A one-dimensional cluster A₆B with contact forces

The real line holds six bosons A of mass 1 and one particle B of mass 3. H = Σpᵢ²/2mᵢ + Σgᵢⱼδ(xᵢ − xⱼ) over 21 pairs (ħ = 1), where g(AA) = −2 and g(AB) = −3. Is A₆B stable, and where is the bottom E of its spectrum?

Decimal bounds, including those on the margin of stability, are rounded outwards (lower ones down, upper ones up). Percentages come from the printed bounds.

A pair of reduced mass μ has the cusp exp(−κ|x|), with κ = −μg: κ(AA) = 2 × 1/2 = 1 and κ(AB) = 3 × 3/4 = 9/4. So A₂ is bound at −½ × 1 × 2 = −1 and AB is bound at −½ × 9/4 × 3 = −27/8.

Hall–Post: the internal kinetic energy is the sum of the pairs' relative ones with weights (mᵢ + mⱼ)/9, and each weight divides that pair's energy. That gives E ≥ −15 × 1/(2/9) − 6 × (27/8)/(4/9) = −1809/16 = −113.0625.

Barta: E is at least the least Hψ/ψ of any positive ψ. The product ψ of the 21 cusps cancels every δ, and decays in each gap at the rate a = Σκ of the pairs spanning it. With vᵢ = −∂ᵢ ln ψ/mᵢ, the four orderings up to reflection have
ordering | a | v | Hψ/ψ = −Σ½mv² | probability, rounded to sum to 1
AAAAAAB | 29/4, 25/2, 63/4, 17, 65/4, 27/2 | −29/4, −21/4, −13/4, −5/4, 3/4, 11/4, 9/2 | −841/32 − 441/32 − 169/32 − 25/32 − 9/32 − 121/32 − 243/8 = −1289/16 | 0.1517
AAAAABA | 29/4, 25/2, 63/4, 17, 65/4, 29/4 | −29/4, −21/4, −13/4, −5/4, 3/4, 3, 29/4 | −841/32 − 441/32 − 169/32 − 25/32 − 9/32 − 27/2 − 841/32 = −1379/16 | 0.2826
AAAABAA | 29/4, 25/2, 63/4, 17, 25/2, 29/4 | −29/4, −21/4, −13/4, −5/4, 3/2, 21/4, 29/4 | −841/32 − 441/32 − 169/32 − 25/32 − 27/8 − 441/32 − 841/32 = −1433/16 | 0.3674
AAABAAA | 29/4, 25/2, 63/4, 63/4, 25/2, 29/4 | −29/4, −21/4, −13/4, 0, 13/4, 21/4, 29/4 | −841/32 − 441/32 − 169/32 − 169/32 − 441/32 − 841/32 = −1451/16 | 0.1983
The least value, in AAABAAA, proves E ≥ −1451/16 = −90.6875. The probabilities go as 1/Πa, halved for AAABAAA with no separate mirror image, and averaging with their unrounded values gives E ≤ −7697/88 ≤ −87.4659.

The v need not be a gradient. Squaring ∂ᵢ + mᵢvᵢ proves E ≥ −max Σ½mv² whenever the separation speeds of two neighbours, before and after their exchange, add up to at least −2g: 4 for AA and 6 for AB. The optimum rounds to this, with v reversed and negated in mirror images.
ordering | v | Σ½mv²
AAAAAAB | −7.42, −5.42, −3.42, −1.42, 0.58, 2.58, 4.83 | 87.56255
AAAAABA | −7.33, −5.33, −3.33, −1.33, 0.67, 3.22, 6.97 | 87.5653
AAAABAA | −7.24, −5.24, −3.24, −1.24, 1.61, 5.06, 7.06 | 87.56695
AAABAAA | −7.15, −5.15, −3.15, 0, 3.15, 5.15, 7.15 | 87.5675
In AAAABAA, for instance, AA has 2 × 2 = 4, AB has 2.85 + 3.15 = 6 with AAABAAA and BA has 3.45 + 2.55 = 6 with AAAAABA. Hence E ≥ −87.5675.

For an upper bound, let the rate in a gap depend freely on the two groups that it separates: a = 7.2 for A–A₅B, 14.1 for B–A₆, 12.4 for A₂–A₄B, 16.6 for AB–A₅, 15.7 for A₃–A₃B and 17.1 for A₂B–A₄.
ordering | probability | v | Σ½mv² | contacts Σga
AAAAAAB | 0.1427 | −7.2, −5.2, −3.3, −1.4, 0.5, 2.5, 4.7 | 82.25 | −14.4 − 24.8 − 31.4 − 34.2 − 33.2 − 42.3 = −180.3
AAAAABA | 0.2795 | −7.2, −5.2, −3.3, −1.4, 0.5, 47/15, 7.2 | 86.64 | −14.4 − 24.8 − 31.4 − 34.2 − 49.8 − 21.6 = −176.2
AAAABAA | 0.3741 | −7.2, −5.2, −3.3, −1.4, 47/30, 5.2, 7.2 | 88.99 | −14.4 − 24.8 − 31.4 − 51.3 − 37.2 − 14.4 = −173.5
AAABAAA | 0.2037 | −7.2, −5.2, −3.3, 0, 3.3, 5.2, 7.2 | 89.77 | −14.4 − 24.8 − 47.1 − 47.1 − 24.8 − 14.4 = −172.6
The unrounded entries give E ≤ −87.5133, and sums of 3, 8 and 24 such functions, which lack in–out correlation between identical particles, give −87.5174, −87.5192 and −87.5219 (0.92 s).

Against E ≤ −87.5219, relative gaps are 29% for Hall–Post, 3.6% for Barta and 0.051% for the unrounded v, whose bound is −87.5661 (20 ms). Uncertified, the optimum's multipliers (and the trial state) give probability 0.381 (0.375) to AAAABAA, 0.277 (0.280) to AAAAABA and 0.209 (0.204) to AAABAAA, the trial state's three likeliest orderings, while ⟨δ⟩ is 3.24 (3.23) for AA and 4.33 (4.35) for AB.

The same bound on the fragments gives thresholds of at least −58.4211 for A + A₅B, at least −37.4293 for A₂ + A₄B, −35 for B + A₆, at least −24.5908 for A₃ + A₃B, −187/8 for AB + A₅ and at least −19.9058 for A₂B + A₄. So A₆B is stable, by at least 29.1008, or about 33% of |E|.